Temple and Schur bounds for Mn₃Fe as a three-armed star

Site 1 is Fe³⁺ (s = 5/2); sites 2, 3, 4 are Mn²⁺ (s = 5/2). H = Σ J Sᵢ·Sⱼ over 3 bonds (model values, cm⁻¹):
J = 12 on 1–3
J = 10 on 1–2, 1–4
Bound E(S), the lowest energy of total spin S, and find the ground state's spin.

Bounds are rounded outwards (lower ones down, upper ones up), and the squared elements w and the terms of Schur's sum are rounded up. Errors and differences come from the printed numbers.

With S(…) summing spins, H is H₀ = 10 S₁·S(2,3,4) plus V = 2 S₁·S₃. If S(2,4) and S(2,3,4) have spins a and b, H₀ has Kambe's levels ε = −5 b(b+1) + 5 S(S+1) − 43.75. Also 2 S₁·S₃ ≥ −2×(5/2)×(5/2 + 1) = −17.5.

By Weyl, a sector's nth level is at least its nth ε − 17.5; ρ is this bound for n = 2. Its first Kambe state has ⟨H⟩ = η ≥ E, where each bond of V adds J × projection factors × the dot product of the groups it joins. V's squared elements w to other states follow from 6j symbols, and only nonzero ones are listed. Temple gives E ≥ η − Σw/(ρ − η) if η < ρ. The Schur complement gives E ≥ L if L < ρ and Σ w/(ε − 17.5 − L) ≤ η − L.

S = 5, 21 multiplets: (a, b) = (5, 15/2) at ε = −212.5, (4, 13/2) at −137.5, (5, 13/2) at −137.5, (3, 11/2) at −72.5, …
  η = −212.5 + 2×(1/3)×(−85/4) = −680/3, between −226.6667 and −226.6666, and ρ = −155.
  To (5, 13/2) at −137.5: w = 2²×200/63 < 12.7
  Temple: E ≥ −226.6667 − 12.7/71.6666 ≥ −226.844.
  Schur: L = −226.844 works, as 12.7/71.844 ≤ 0.1768 ≤ 0.1773.

S = 4, 24 multiplets: (a, b) = (4, 13/2) at ε = −187.5, (5, 13/2) at −187.5, (3, 11/2) at −122.5, (4, 11/2) at −122.5, …
  η = −187.5 + 2×(5/13)×(−75/4) = −2625/13, between −201.9231 and −201.923. The lowest ε is degenerate, so Weyl's E ≥ −205 stands.

Diagonalization certifies −226.822870 ≤ E(5) ≤ −226.822869. Errors from that upper end, relative to η − E ≈ −226.6666 + 226.822869 = 0.156269, with Schur and Ritz keeping the lowest Kambe states exactly:
  Weyl: ≥ −230 (2033%)
  Temple: ≥ −226.844 (14%)
  1 state: ≥ −226.844 (14%), ≤ −226.6666 (100%)
  3 states: ≥ −226.822924 (0.035%), ≤ −226.82234 (0.34%)
  6 states: ≥ −226.822870 (<0.01%), ≤ −226.822868 (<0.01%)
Second-order perturbation theory, −226.6666 − 12.7/75 ≈ −226.836, is too low by 8.4% of η − E.

For other spins Weyl gives E(3) ≥ −180 from (3, 11/2), E(6) ≥ −170 from (5, 15/2), E(2) ≥ −155 from (2, 9/2), and no less for the rest. So S = 5 is lowest, by between −205 + 226.822869 = 21.822869 and −201.923 + 226.82287 = 24.89987 cm⁻¹.